The magnetization curve of the spin-½ Heisenberg isosceles triangular tube

Each cell n ∈ ℤ has spins aₙ, bₙ and cₙ of length ½ (ħ = 1), and

H = H₀ − h Sᶻ_total, with H₀ = Σₙ [aₙ·aₙ₊₁ + bₙ·bₙ₊₁ + cₙ·cₙ₊₁ − 1.5 (aₙ·bₙ + bₙ·cₙ) + 2 aₙ·cₙ].

Bound M, the ground state's Sᶻ per cell, for h ≥ 0.

Bounds on energies, M and h are rounded outwards (lower ones down, upper ones up). Widths come from the printed bounds.

Let e(h) be the ground-state energy per cell. At h = 1.8, the translates of

K = a₂·a₃ + b₁·b₂ + c₁·c₂ − 1.5 a₂·b₂ − 1.5 b₂·c₂ + 2 a₂·c₂ − 1.25 aᶻ₂ − 0.55 aᶻ₃ − bᶻ₁ − 0.8 bᶻ₂ − 0.5 cᶻ₁ − 1.3 cᶻ₂

add up to H. The lowest sectors of K begin at −2.904 for total Sᶻ = 0 (20 states), −2.9934 for 1 (15), −2.984 for 2 (6) and −2.2 for 3 (1). So e(1.8) ≥ −2.994.

Below, L ≤ e comes in the same way from clusters of up to ten spins, with the best added operator that cancels between translates. These are separate certificates, which are not printed, and L(1.8) = −2.766 improves on the bound from K. A matrix-product state with ⟨H₀⟩ ≤ ε and magnetization m (both rounded safely) gives e ≤ U = ε − hm, rounded up. Reversing all spins shows that M ≥ 0 for h > 0. A ground state at h is a trial state at h′, so (h′ − h)M ≤ U(h) − L(h′), and the best h′ on each side gives the last column. A cluster certificate proves M = 1.5 for h > 3.251.

h | ε | m | U | L | proved M
0 | −2.196 | 0 | −2.196 | −2.278 | within ±0.17
0.3 | −2.1906 | 0.0352 | −2.2011 | −2.284 | 0 to 0.24
0.6 | −2.1731 | 0.0739 | −2.2174 | −2.305 | 0 to 0.38
0.9 | −2.1198 | 0.1405 | −2.2462 | −2.342 | 0 to 0.54
1.2 | −1.8557 | 0.397 | −2.3321 | −2.44 | 0.05 to 0.73
1.5 | −1.5627 | 0.6128 | −2.4819 | −2.567 | 0.23 to 0.95
1.8 | −1.041 | 0.9335 | −2.7213 | −2.766 | 0.51 to 1.08
2.1 | −0.8881 | 1.0119 | −3.013 | −3.057 | 0.82 to 1.16
2.4 | −0.7105 | 1.0908 | −3.3284 | −3.365 | 0.93 to 1.24
2.7 | −0.4926 | 1.1762 | −3.6683 | −3.709 | 1.01 to 1.31
3 | −0.1884 | 1.2826 | −4.0362 | −4.072 | 1.11 to 1.38
3.3 | 0.5 | 1.5 | −4.45 | −4.45 | 1.5

The trial magnetization rises at every step of this grid until it saturates.

At h = 1.5, the rows 0.9 and 1.8 give (−2.342 + 2.4819)/0.6 ≤ M ≤ (−2.4819 + 2.766)/0.3. That interval depends on the cluster (a run of sites in the order a₁, b₁, c₁, a₂, …) as follows.

best of up to three clusters of each length, by the sum of both L | L(0.9) | L(1.8) | M(1.5) | width, as a part of saturation | time
a₁…c₂ | −2.833 | −2.92501 | 0 to 1.48 | 99% | 0.2 s
a₁…a₃ | −2.602 | −2.825 | 0 to 1.15 | 77% | 0.3 s
a₁…b₃ | −2.433 | −2.82 | 0.08 to 1.13 | 70% | 0.8 s
a₁…c₃ | −2.368 | −2.794 | 0.18 to 1.05 | 58% | 2 s
first table (up to 10 spins) | −2.342 | −2.766 | 0.23 to 0.95 | 48% | 12 s

The rounded table can't prove an exactly flat plateau, but it limits how wide one can be. A state of magnetization M has ⟨H₀⟩ ≥ L + hM for every row of the first table. To be a ground state it must lie at or below every trial energy, which is possible only between the fields listed here for chosen values of M.

M | ⟨H₀⟩ ≥ | lowest h | highest h
0 | −2.278 | 0 | (−1.8557 + 2.278)/0.397 ≤ 1.07
1/2 | −1.817 | (−1.817 + 2.1198)/(0.5 − 0.1405) ≥ 0.84 | (−1.041 + 1.817)/(0.9335 − 0.5) ≤ 1.80
1 | −0.957 | (−0.957 + 1.5627)/(1 − 0.6128) ≥ 1.56 | (−0.4926 + 0.957)/(1.1762 − 1) ≤ 2.64